Weighted cluster bounds for the t–J model on the diamond-decorated square lattice at n = 3/5

Spin-½ electrons move on an infinite two-dimensional lattice with sites A, B, C, D and E in each cell, and the operators c are projected so that no site is doubly occupied. Each cell's bonds, with the far end's cell offset in brackets, are A–B, A–C, A–D, A–E, B–A(1,0), C–A(1,0), D–A(0,1), E–A(0,1). Coordination numbers are 8 for A, and 2 for B, C, D and E.

  H = Σ_bonds [−t T_ij + J(S_i·S_j − (1/4) n_i n_j)],

with T_ij = Σ_σ (c†_iσ c_jσ + h.c.), n_i = n_i↑ + n_i↓ and S_i the spin at i. Here t = 1 and J = 1. There are n = 3/5 electrons per site, or 3 per cell, and e is the ground-state energy per site. How well do clusters of 2 to 10 sites bound e from below?

Bounds are rounded outwards (lower ones down, upper ones up), and a tiny safety margin can shift even round values. Unless stated otherwise, gaps and percentages come from the printed numbers.

Single bonds. First write H as a sum of two-site operators h.
  8 per cell (1 = A, 2 = B): h = −T_12 + S_1·S_2 − 0.25 n_1 n_2. With N = 0 to 2 electrons the lowest levels are 0, −1 and −1.
The minima add, so e ≥ 8 × (−1)/5 = −1.6000.

Upper bounds come from trial states. Uncorrelated sites, filled at random, have energy −0.144. A Fermi sea with one fixed spin direction on each site in a tripled cell (a net spin of 0.10 per site, densities that differ by up to 0.89 on equivalent sites) gives e ≤ −0.6462. Separate strips holding 11/12 of the bonds, in matrix-product states of bond dimension 120, give e ≤ −0.8064. A gap is the distance from a lower bound to −0.8064, relative to the energy −0.144 + 0.8064 = 0.6624 gained over the uncorrelated sites.

Anderson's clusters. Averaging a ground state over the lattice's symmetries keeps its energy and gives equivalent terms equal means. The equivalent sites are B ~ C ~ D ~ E. So if a cluster operator h has the same total coefficient, for each type of term, as one cell of H − μ Σ n_i, then 5e − 3μ = ⟨h⟩, which is at least the lowest level λ of h over all sectors of particle number and Sᶻ. Each bound has its own best μ, and a cluster's means refer to a mixture of the lowest states of h with the right density. The table gives the lower bound on e when each total is shared equally, and when the shares are optimized. Sites are named by position, so B10 is site B of cell (1,0).
row | sites | shape | bonds | largest sector | equal weights | optimized | gap | seconds
(a) | A00 B00 C00 | path | 2 | 6 | −1.5209 | −1.5209 | 108% | <0.1
(b) | A00 B00 A10 | path | 2 | 6 | −1.5770 | −1.5770 | 116% | <0.1
(c) | A00 B00 C00 A10 | 4-ring | 4 | 12 | −1.3212 | −1.3212 | 78% | <0.1
(d) | A00 B00 C00 D00 A10 | 4-ring, one dangling site | 5 | 30 | −1.2606 | −1.2236 | 63% | 0.1
(e) | A00 B00 C00 D00 E00 A01 | 4-ring, two dangling sites | 6 | 90 | −1.2115 | −1.1628 | 54% | 0.1
(f) | A00 B00 C00 D00 A01 A10 | 4-ring, two dangling sites | 6 | 90 | −1.2838 | −1.2162 | 62% | 0.1
(g) | A00 B00 C00 D00 E00 A01 A10 | two 4-rings | 8 | 210 | −1.2322 | −1.1506 | 52% | 0.2
(h) | A00 B00 C00 D00 E00 A01 B01 A10 | two 4-rings, one dangling site | 9 | 560 | −1.1909 | −1.1412 | 51% | 0.6
(i) | A01 B01 C01 A10 D10 E10 A11 B11 | two 4-rings, one dangling site | 9 | 560 | −1.1798 | −1.0601 | 38% | 0.8
(j) | A00 B00 C00 D00 E00 A01 B01 C01 A10 | two 4-rings, two dangling sites | 10 | 1680 | −1.1613 | −1.1217 | 48% | 2
(k) | A01 B01 C01 A10 D10 E10 A11 B11 A21 | two 4-rings, two dangling sites | 10 | 1680 | −1.2064 | −1.0599 | 38% | 3
(l) | A00 B00 C00 D00 E00 A01 B01 C01 A10 A11 | three 4-rings | 12 | 4200 | −1.1942 | −1.1209 | 47% | 3
(m) | A01 B01 C01 A10 D10 E10 A11 B11 C11 A21 | three 4-rings | 12 | 4200 | −1.1867 | −0.9788 | 26% | 6
With equal weights (f), (g), (k), (l) and (m) each lose to some smaller cluster. Optimized, (g) with 7 sites beats every equal-weight row.

Number the sites as listed, from 1. Row (d) has bonds 12 13 14 25 35. Its optimized weights, at μ = 0.24, round to
  h = −3.65(T_12 + T_13)/2 − 0.93 T_14 − 3.42(T_25 + T_35)/2 + 3.94(S_1·S_2 + S_1·S_3)/2 + 2.56 S_1·S_4 + 1.5(S_2·S_5 + S_3·S_5)/2 − 1.15(n_1 n_2 + n_1 n_3)/2 − 0.12 n_1 n_4 − 0.73(n_2 n_5 + n_3 n_5)/2 + 0.4 n_1 − 0.64 n_5 − 1.55(n_2 + n_3)/2 + 0.59 n_4.
With 0, 1, 2, … electrons the lowest levels are about 0.00, −4.05, −6.838, −6.837, −6.843, −6.62. The proved minimum gives e ≥ [−6.8432 + 0.24 × 3]/5 ≥ −1.2247. A separate certificate, not shown, has less rounded coefficients, and its own minimum over all particle numbers gives −1.2236.

Row (e) has bonds 12 13 14 15 46 56. Its optimized weights, at μ = −0.09, round to
  h = −3.04(T_12 + T_13)/2 − 3.62(T_14 + T_15)/2 − 1.34(T_46 + T_56)/2 + 3.05(S_1·S_2 + S_1·S_3)/2 + 3.99(S_1·S_4 + S_1·S_5)/2 + 0.96(S_4·S_6 + S_5·S_6)/2 − 0.31(n_1 n_2 + n_1 n_3)/2 − 0.29(n_1 n_4 + n_1 n_5)/2 − 1.4(n_4 n_6 + n_5 n_6)/2 − 0.59 n_1 + 0.68 n_6 + 0.06(n_2 + n_3)/2 + 0.3(n_4 + n_5)/2.
The levels are about 0.00, −3.66, −5.40, −5.542, −5.547, −5.31, −4.61. The proved minimum gives e ≥ [−5.5471 − 0.09 × 3]/5 ≥ −1.1635. A separate certificate with less rounded coefficients gives −1.1628.

Row (i) has bonds 12 13 27 37 45 46 57 67 78. In its certificate, at μ = 0.07, h is the sum over rows of the coefficient times the average of the operators.
operators | equal share | mean at equal shares (uncertified) | optimized coefficient, rounded
T_ij, total −8:
  T_12, T_13, T_45, T_46 | 4/9 | 0.66 | −0.29
  T_27, T_37, T_57, T_67 | 4/9 | 0.45 | −6.14
  T_78 | 1/9 | 0.48 | −1.57
S_i·S_j, total 8:
  S_1·S_2, S_1·S_3, S_4·S_5, S_4·S_6 | 4/9 | −0.18 | 0.03
  S_2·S_7, S_3·S_7, S_5·S_7, S_6·S_7 | 4/9 | −0.07 | 6.44
  S_7·S_8 | 1/9 | −0.09 | 1.53
n_i n_j, total −2:
  n_1 n_2, n_1 n_3, n_4 n_5, n_4 n_6 | 4/9 | 0.26 | −0.61
  n_2 n_7, n_3 n_7, n_5 n_7, n_6 n_7 | 4/9 | 0.31 | −1.24
  n_7 n_8 | 1/9 | 0.37 | −0.15
n_i on A, total −0.07:
  n_1, n_4 | 2/3 | 0.62 | 0.3
  n_7 | 1/3 | 0.60 | −0.37
n_i on B, C, D and E, total −0.28:
  n_2, n_3, n_5, n_6 | 4/5 | 0.57 | −0.04
  n_8 | 1/5 | 0.70 | −0.24
The levels are about 0.00, −3.67, −5.466, −5.487, −5.508, −5.510, −5.512, −5.503, −5.15. The proved minimum gives e ≥ [−5.5120 + 0.07 × 3]/5 = −1.0604. A separate certificate with less rounded coefficients gives −1.0601. Equal weights let ⟨T_12⟩ exceed ⟨T_27⟩ by 0.21, and the optimum brings both to about 0.47.

Reweighting (i) gains 0.1197, or 32% of its gap at equal weights. By the unrounded bounds of separate runs, reweighting only T_ij gives 40% of that gain, only S_i·S_j gives 32%, only n_i n_j gives 4% and only n_i gives 3%. Reweighting all but T_ij gives 75%, all but S_i·S_j gives 61%, all but n_i n_j gives over 99% and all but n_i gives 99%.

The gap 0.2537 of (i) splits among the terms of H by the difference of their uncertified means:
term | coefficient per site | mean in the bound | in the best trial state | part of the gap
T_ij | −1.6 | 0.4730 | 0.3204 | 0.2442
S_i·S_j | 1.6 | −0.1054 | −0.0896 | 0.0253
n_i n_j | −0.4 | 0.3364 | 0.3759 | −0.0158

Result: −0.9788 ≤ e ≤ −0.8064, a gap of 26%. The lower bound comes from row (m), by a separate certificate that is not shown. The best mean-field energy found, −0.6462, is too high by 0.1602 to 0.3326.